5-state Potts model on the kagome lattice, with J₁, J₂ and J₃

The infinite kagome lattice consists of the integer points (x, y) with x and y not both even, with metric R² = x² + xy + y². Each site has one of 5 colours s, and H = Σ J δ(sᵢ, sⱼ), counting each pair once, with couplings labelled by symmetry class.

class | R² | example | pairs per site
1 | 1 | (1,0) to (0,1) | 2
2 | 3 | (−1,0) to (0,1) | 2
3 | 4 | (0,1) to (2,1), a site at its midpoint | 2

Bound the ground-state energy per site, E₀, for (J₁, J₂, J₃) = (−4, −1, 3), (−3, 1, 1) and (3, 1, 1).

With spatial averages P = ⟨δ(sᵢ, sⱼ)⟩, the energy per site is E = 2J₁P₁ + 2J₂P₂ + 2J₃P₃. An inequality that holds in every state of a small cluster can be averaged over all the cluster's symmetry images. That makes it a linear constraint on these moments in any configuration, periodic or not. Below, a, b, c, … are the values on a cluster's sites, in order, and brackets give the classes of their pairs. Each step adds a constraint that the last optimum violates, and minimizes E again. The steps were picked from a wider search, with the final certificate known.

For (−4, −1, 3), E = −8P₁ − 2P₂ + 6P₃. Term by term, E ≥ −10 at the moments (P₁, P₂, P₃) = (1, 1, 0).
On the straight row a (0,1), b (1,1), c (2,1) [ab, bc in class 1; ac in 3], weights 1, −1, 1 give ⟨Σ N²⟩ = 3 − 4P₁ + 2P₃ ≥ 1, or L₁ = 1 − 2P₁ + P₃ ≥ 0. Here N is the total weight of the sites of one colour, and 5 integers with a given sum have the least Σ N² when as equal as possible. It was −1 at the last optimum; now linear programming gives E ≥ −6 at (1/2, 1, 0).
On the right triangle a (1,0), b (0,1), c (2,1) [ab in 1; ac in 2; bc in 3], weights −1, 1, 1 give ⟨Σ N²⟩ = 3 − 2P₁ − 2P₂ + 2P₃ ≥ 1, or L₂ = 1 − P₁ − P₂ + P₃ ≥ 0. It was −1/2; now E ≥ −5 at (1/2, 1/2, 0).
The certificate is E + 5 = 3L₁ + 2L₂ + P₃, in which no term is negative. From above, a search of periodic cells suggests colour 1 at (1,0), (3,0), (0,1), (3,1), (0,3), (1,3); otherwise colour 2, with periods (4,0), (0,4) (12-site 2×2 cell). Per cell 12 of 24, 12 of 24 and 0 of 24 pairs are alike, which matches the optimum, so E₀ = −5.
Relative to the ordering energy (a uniformly random configuration’s energy minus this one’s), −4/5 + 5 = 21/5, the gap went 119%, 24%, 0, and dropping one constraint reopens it to 71% (L₁) or 24% (L₂). For general couplings the multipliers are J₂ − J₁ on L₁, −2J₂ on L₂ and J₁ + J₂ + 2J₃ on P₃. Varying J₃ alone, the proof holds for J₃ ≥ 5/2. Below 5/2 the structure is beaten by colour 1 everywhere, with moments (1, 1, 1).

For (−3, 1, 1), E = −6P₁ + 2P₂ + 2P₃. With L₁ and L₂, E ≥ −4 at (1, 0, 1).
On (1,0), (−1,1), (0,1) [ac, bc in 1; ab in 2], weights 1, 1, −1 give ⟨Σ N²⟩ = 3 − 4P₁ + 2P₂ ≥ 1, or L₃ = 1 − 2P₁ + P₂ ≥ 0. It was −1; now E ≥ −3 at (1/2, 0, 0).
The certificate is E + 3 = 2L₁ + L₃ + P₂. Take colour 1 at (1,0), (0,1), (1,1); colour 2 at (1,2), (0,3), (1,3); otherwise colour 3, with periods (2,2), (−2,4) (9-site √3×√3 cell). Per cell 9 of 18, 0 of 18 and 0 of 18 pairs are alike, which matches the optimum, so E₀ = −3.
Relative to the ordering energy, −2/5 + 3 = 13/5, the gap went 38%, 0, and dropping one constraint reopens it to 13% (L₁) or 38% (L₃). For general couplings the multipliers are 2J₃ on L₁, −J₁ − 2J₃ on L₃ and J₁ + 2J₂ + 2J₃ on P₂. Varying J₂ alone, the proof holds for J₂ ≥ 1/2. Below 1/2 the structure is beaten by colour 1 everywhere, with moments (1, 1, 1).

For (3, 1, 1), E = 6P₁ + 2P₂ + 2P₃. With L₁ to L₃, E ≥ 0 at (0, 0, 0).
On a (1,−1), b (1,0), c (3,0), d (0,1) [ab, bd in 1; ad in 2; bc in a further class 3′, with R² = 4; ac, cd in a further class 4, with R² = 7], weights 1, 1, −1, 1 give ⟨Σ N²⟩ = 4 + 4P₁ + 2P₂ − 2P₃′ − 4P₄ ≥ 1+1, or 1 + 2P₁ + P₂ − P₃′ − 2P₄ ≥ 0. On a (2,−1), b (1,0), c (−1,1), d (0,1), e (1,1), f (1,2) [ab, bd, be, cd, de, ef in 1; ae, bc, df in 2; ad, bf, ce in 3; ac, af, cf in 4], unit weights give ⟨Σ N²⟩ = 6 + 12P₁ + 6P₂ + 6P₃ + 6P₄ ≥ 4+1+1+1+1, or −1 + 6P₁ + 3P₂ + 3P₃ + 3P₄ ≥ 0. On a (2,−1), b (1,0), c (3,0), d (0,1), e (1,1), f (2,1), g (1,2) [ab, bd, be, cf, de, ef, eg, fg in 1; ac, ae, bf, ce, dg in 2; ad, bg, cg, df in 3; af, bc in 3′; ag, cd in 4], unit weights give ⟨Σ N²⟩ = 7 + 16P₁ + 10P₂ + 8P₃ + 4P₃′ + 4P₄ ≥ 4+4+1+1+1, or −2 + 8P₁ + 5P₂ + 4P₃ + 2P₃′ + 2P₄ ≥ 0. Adding these three with weights 6, 2 and 3 cancels P₃′ and P₄ and leaves L₄ = −2 + 48P₁ + 27P₂ + 18P₃ ≥ 0. It was −2; now E ≥ 4/27 at (0, 2/27, 0).
On a (1,−1), b (1,0), c (3,0), d (0,1), e (1,1) [ab, bd, be, de in 1; ad, ce in 2; ae in 3; bc in 3′; ac, cd in 4], weights 1, 1, −1, 1, 1 give ⟨Σ N²⟩ = 5 + 8P₁ + 2P₃ − 2P₃′ − 4P₄ ≥ 1+1+1, or 1 + 4P₁ + P₃ − P₃′ − 2P₄ ≥ 0. On a (2,−1), b (1,0), c (−1,1), d (0,1), e (1,1), f (1,2) [ab, bd, be, cd, de, ef in 1; ae, bc, df in 2; ad, bf, ce in 3; ac, af, cf in 4], unit weights give ⟨Σ N²⟩ = 6 + 12P₁ + 6P₂ + 6P₃ + 6P₄ ≥ 4+1+1+1+1, or −1 + 6P₁ + 3P₂ + 3P₃ + 3P₄ ≥ 0. On a (2,−1), b (1,0), c (3,0), d (0,1), e (1,1), f (2,1), g (1,2) [ab, bd, be, cf, de, ef, eg, fg in 1; ac, ae, bf, ce, dg in 2; ad, bg, cg, df in 3; af, bc in 3′; ag, cd in 4], unit weights give ⟨Σ N²⟩ = 7 + 16P₁ + 10P₂ + 8P₃ + 4P₃′ + 4P₄ ≥ 4+4+1+1+1, or −2 + 8P₁ + 5P₂ + 4P₃ + 2P₃′ + 2P₄ ≥ 0. Adding these three with weights 6, 2 and 3 cancels P₃′ and P₄ and leaves L₅ = −2 + 60P₁ + 21P₂ + 24P₃ ≥ 0. It was −4/9; now E ≥ 8/45 at (0, 2/45, 2/45).
The certificate is E − 8/45 = (1/45)L₄ + (1/15)L₅ + (14/15)P₁. Take colour 1 at (0,1), (3,1), (−1,4), (1,4), (3,4); colour 2 at (−1,−1), (2,−1), (−1,2), (1,2), (3,2); colour 3 at (−1,0), (1,0), (3,0), (1,3), (4,3); colour 4 at (1,−1), (4,−1), (−1,1), (2,1), (0,3), (3,3); otherwise colour 5, with periods (6,0), (0,6) (27-site 3×3 cell). Per cell 0 of 54, 0 of 54 and 6 of 54 pairs are alike, and the moments are (0, 0, 1/9), so 8/45 ≤ E₀ ≤ 2/9. The gap, (1/15)·(2/3) = 2/45, comes from L₅ = 2/3. The search did not close it.
Relative to the ordering energy, 2 − 2/9 = 16/9, the gap went 13%, 4.2%, 2.5%, and dropping one constraint widens it to 3.1% (L₄) or 4.2% (L₅). The simpler choice of colour 1 at (1,0), (3,0); colour 2 at (1,2), (3,2); colour 3 at (0,1), (0,3); colour 4 at (2,1), (2,3); otherwise colour 5, with periods (4,0), (0,4) (12-site 2×2 cell) has moments (0, 0, 1/3), so the certificate's nonzero terms are L₄ = 4 and L₅ = 6, and it lies (1/45)·4 + (1/15)·6 = 22/45 above the lower bound.

The searches whose results were kept took 0.2 s.